Temple's bound for Be₂H₆¹³⁺ as a piece of the simple cubic lattice

Nuclei 1–8, of charges 1, 1, 1, 1, 4, 4, 1, 1, are fixed at (0,0,0), (0,0,1), (0,1,1), (1,0,0), (1,1,0), (1,1,1), (1,2,0) and (2,1,1), in units of 1.2. An electron in ℝ³, at distances r₁, …, r₈ from them, has H = −½Δ − 1/r₁ − 1/r₂ − 1/r₃ − 1/r₄ − 4/r₅ − 4/r₆ − 1/r₇ − 1/r₈ in atomic units. We enclose its ground energy E from a trial function's mean ⟨H⟩ and variance σ².

Bounds are rounded outwards (lower ones down, upper ones up), and gaps come from the printed numbers. Each basis's ⟨H⟩ and Eckart's numerator are rounded up, and ρ and Eckart's denominator down.

The point group C₂ makes the sites within {1,2}, {3,4}, {5,6} and {7,8} equivalent. The distances, which the sums use unrounded, are
site | to 1 | to 2 | to 3 | to 4 | to 5 | to 6 | to 7 | to 8 | others' charge/distance, summed | ⟨H⟩ in its 1s orbital
1 | 0 | 1.2 | 1.70 | 1.2 | 1.70 | 2.08 | 2.68 | 2.94 | 7.25 | −7.05
3 | 1.70 | 1.2 | 0 | 2.08 | 1.70 | 1.2 | 2.08 | 2.4 | 8.49 | −7.84
5 | 1.70 | 2.08 | 1.70 | 1.2 | 0 | 1.2 | 1.2 | 1.70 | 7.25 | −15.2
7 | 2.68 | 2.94 | 2.08 | 2.4 | 1.2 | 1.70 | 0 | 2.08 | 7.78 | −7.34

The ground state has no node, so the group leaves it unchanged, and all trial functions below are invariant too. If ρ is at most the next level of that symmetry, then ⟨(H−E)(H−ρ)⟩ ≥ 0, so E ≥ ⟨H⟩ − σ²/(ρ − ⟨H⟩) once ⟨H⟩ < ρ. Birman–Schwinger with N Sturmian shells on each of the 8 sites and a bounded tail certifies these floors under the first three such levels:
N | lowest | second | third | time
2 | −27.0 | −15.1 | −14.6 | 20 ms
4 | −18.5 | −10.9 | −9.97 | 30 ms
6 | −16.6 | −9.84 | −9.32 | 0.1 s
8 | −16.2 | −9.68 | −9.03 | 0.8 s
9 | −16.01 | −9.657 | −8.953 | 1.7 s
So take ρ = −9.66.

As a first trial function u, add up
3e^(−1.5rᵢ²) + 10e^(−12rᵢ²) for i = 5,6.
With T = −½Δ and V = T − H, normalized u has ⟨T⟩ = 5.31, ⟨V⟩ = 20.43, ‖Tu‖² = 110.48, 2⟨Tu,Vu⟩ = 383.55 and ⟨V²⟩ = 566.25. So ⟨H⟩ is in [−15.12, −15.11] and σ² = ‖Hu‖² − ⟨H⟩² ≈ 110.48 − 383.55 + 566.25 − 228.50, from unrounded integrals, is at most 64.7, which gives E ≥ −15.12 − 64.7/5.45 ≥ −27.0.

Now give each site Gaussians with exponents 0.3×2.5ʲ, j = 0–31 for s, 1–10 for p, 1–6 for d and 2–4 for f, and keep their combinations of that symmetry; the interval integrals take 20 s. Temple uses the Ritz vector, and Lehmann's bound is Temple's maximized over the basis, which grows in j or in angular momentum, whichever gives the smaller σ². The split is the percentage of σ² within 0.03 of a site, from 0.03 to 0.3, and beyond 0.3 (uncertified).
basis | size | ⟨H⟩ | σ² ≤ | split | Temple | Lehmann | its gap/(−E)
s, j≤3 | 16 | −14.77 | 56.5 | 34/55/11 | −25.9 | −19.9 | 33%
s, j≤6 | 28 | −15.59 | 47.8 | 83/15/2 | −23.7 | −19.1 | 22%
s, j≤10 | 44 | −15.62 | 10.7 | 89/2/9 | −17.5 | −17.1 | 9.4%
s, j≤15 | 64 | −15.624 | 2.09 | 50/6/44 | −15.98 | −15.96 | 2.1%
sp, j≤15 | 184 | −15.740 | 1.09 | 90/1/9 | −15.92 | −15.91 | 1.1%
sp, j≤20 | 204 | −15.7408 | 0.205 | 49/4/47 | −15.775 | −15.773 | 0.20%
spd, j≤20 | 324 | −15.7457 | 0.113 | 88/2/10 | −15.765 | −15.764 | 0.12%
spd, j≤25 | 344 | −15.74573 | 0.0235 | 44/8/48 | −15.7496 | −15.7491 | 0.021%
spdf, j≤25 | 428 | −15.74601 | 0.0123 | 83/4/13 | −15.7481 | −15.7479 | 0.012%
spdf, j≤31 | 452 | −15.746011 | 0.00298 | 28/17/55 | −15.74651 | −15.74638 | 0.0023%
In the last row Temple's bound is 0.00298/6.09 ≈ 0.00049 under ⟨H⟩, and beats the Sturmian floor −16.01.

Raising the top exponent from 279397 to 2.7×10⁷ divides σ² by 5.3 and lifts Temple's bound by 0.15, while the unrounded ⟨H⟩ moves by 1×10⁻⁷. A missing cusp costs variance in proportion to (charge × ψ)² at the site. The best ψ has |ψ| = 0.0055 at {1,2}, |ψ| = 0.039 at {3,4}, |ψ| = 3.0 at {5,6} and |ψ| = 0.032 at {7,8}, which, counting every site, predicts shares of <1%, <1%, 100% and <1%; within 0.03 of the sites, the row sp, j≤15 has <1%, <1%, 100% and <1%. In the row s, j≤3, Lehmann's vector cuts Temple's error, measured from −15.746011, 2.4-fold although only 56% of it is the wanted state; 7% is the last row's second Ritz state, at −9.62.

Leaving out some of the 452 functions moves the two unrounded bounds as follows:
left out | ⟨H⟩ rises by | Lehmann falls by
j>10 | 0.00012 | 0.49
exponents up to 0.75 | 2.8×10⁻⁵ | 5.5×10⁻⁵
p | 0.026 | 0.028
d | 0.0041 | 0.0081
f | 0.00027 | 0.0012
those on {1,2} | 5.2×10⁻⁶ | 2.4×10⁻⁵
those on {3,4} | 8.9×10⁻⁵ | 0.00031
those on {5,6} | 2.1 | 2.3
those on {7,8} | 7.6×10⁻⁵ | 0.00031

With ρ = −15.1 from N = 2, Temple's last gap would be 0.0046 in place of 0.00049. Ignoring symmetry, ρ couldn't exceed the first excited level, about −14.813 (uncertified), which would widen the gap at least 6.5-fold. Lehmann's method with two levels under ρ = −8.96 gives E ≥ −15.74634. Its floor for the second level of this symmetry, with the second Ritz value, puts that level in [−9.6207, −9.6152], which is [6.1253, 6.1312] above E. By Eckart's inequality, at most (⟨H⟩ − E)/(ρ − E) ≤ 0.00033/6.08 ≤ 5.5×10⁻⁵ of the last Ritz vector's squared norm lies outside the true state. Altogether −15.74634 ≤ E ≤ −15.746011.